Two-sided bounds on the detachment energies of HBF⁻

HBF⁻ lies in the yz plane, with z pointing from B to F and H on the +y side. It has B–H = 1.32 Å, B–F = 1.39 Å and ∠HBF = 102°. Ĥ is the Coulomb Hamiltonian of 12 electrons (4 more are frozen) in 9 orbitals: 3a′² 4a′² 5a′² 1a″² 6a′² 7a′² of Hartree–Fock (RHF) in aug-cc-pVDZ, and the 3 virtual combinations closest to the STO-3G space. Its rounded integrals define a finite-basis problem, not the continuum one. Energies are in eV, with totals counted from E(RHF) = −124.660 Eh. The Fock levels are 3a′ −37.36 (88% on F), 4a′ −14.72 (77% on F), 5a′ −12.37 (88% on F), 1a″ −11.80 (94% on F), 6a′ −7.97 (46% on H), 7a′ −0.91 (83% on B), 2a″ 12.63 (94% on B), 8a′ 20.85 (71% on B) and 9a′ 23.09 (66% on B). Percentages are uncertified weights of orbitals on atoms and, below, of vectors in excitations i → a of the RHF determinant (only the largest are listed).

ψ is the lowest of 1316 ¹A′ states (in Cs). Bound the vertical detachment energies I₁ ≤ I₂ ≤ …, counted within each symmetry, to ²A′ states of HBF in the same orbitals, with trial spaces of up to n + 1 holes and n particles (1h, 2h1p, …) and sharp floors under higher levels. Bounds are rounded outwards. Widths are taken from the printed bounds; other table entries, intermediate steps and diagnostics use unrounded values.

As exceptions, the intervals for I + ε and comparisons between bounds come from the printed numbers. In the tables, the Ritz value θ₁ is an upper bound, and so is rounded up.

A converged Temple bound fixes ψ's energy at −1.2294. Counted from there, Ritz values θ_j are upper bounds on I_j. Let W be the Gram matrix of their residuals, with W₁₁ = σ₁². Let β_m be level m + 1, rounded down after an untimed diagonalization and proved by a Cholesky factorization, so that I_(m+1) ≥ β_m. If θ_m < β_m, the eigenvalues of the m×m matrix θ_j δ_jk − W_jk/√((β_m − θ_j)(β_m − θ_k)) are lower bounds on I₁ to I_m (Lehmann; Temple for m = 1).

²A′ has 3080 states, beginning with 95% 7a′ hole, 88% 6a′ hole, 79% 5a′ hole and 65% 1a″ 7a′ → 2a″, and β₁ = 7.19, β₂ = 10.34 and β₃ = 11.42. The bare 7a′ hole has θ = 0.911 + 1.229, and 22% of its variance is from 2h1p terms; its largest part is 6.8% 4a′ 1a″ 7a′ → 2a″ 9a′. At 3h2p, θ₁ = 0.586, θ₂ = 7.291, W₁₁ = 3.922, W₂₂ = 6.191 and |W₁₂| = 0.3805. Temple gives I₁ ≥ 0.586 − 3.922/(7.19 − 0.586) ≈ −0.01. For m = 2 the diagonal is 0.586 − 3.922/9.754 = 0.18 and 7.291 − 6.191/3.049 = 5.26, and the coupling 0.3805/√(9.754×3.049) = 0.0698, so I₁ ≥ 0.18 and I₂ ≥ 5.26.
space | size | ms | θ₁ | σ₁ | I₁ ≥ (m = 1) | I₁ ≥ (m = 2) | I₁ ≥ (m = 3) | I₂ without β₁ | I₃ without β₂
1h | 5 | 25 | 2.15 | 7.91 | −10.25 | −45.45 | – | [−5.49, 9.21] | ≤ 13.60
2h1p | 67 | 25 | 1.65 | 7.34 | −8.08 | −13.73 | −634 | [−4.52, 8.26] | [−3.58, 11.37]
3h2p | 422 | 34 | 0.59 | 1.98 | −0.01 | 0.18 | 0.21 | [5.26, 7.30] | [5.86, 10.49]
4h3p | 1322 | 280 | 0.56 | 1.08 | 0.37 | 0.43 | 0.44 | [6.88, 7.21] | [9.03, 10.37]
5h4p | 2411 | 2600 | 0.5386 | 0.199 | 0.5326 | 0.5345 | 0.5349 | [7.173, 7.192] | [10.251, 10.351]
6h5p | 2965 | 4700 | 0.5384 | 0.0345 | 0.5381 | 0.5382 | 0.5382 | [7.1902, 7.1907] | [10.3456, 10.3496]
At 5h4p, m = 3 is 1.6 times as tight as Temple.

The best bounds, including those from β, compare with Koopmans' theorem (ε is the Fock level, as rounded) as follows, for the distinct tabulated levels enclosed to within 2 eV:
state | largest part | I | width/I | Koopmans' −ε | I + ε
1 ²A′ | 95% 7a′ hole | [0.5382, 0.5384] | 0.037% | 0.91 | [−0.3718, −0.3716]
2 ²A′ | 88% 6a′ hole | [7.1902, 7.1907] | 0.0070% | 7.97 | [−0.7798, −0.7793]
3 ²A′ | 79% 5a′ hole | [10.3456, 10.3496] | 0.039% | 12.37 | [−2.0244, −2.0204]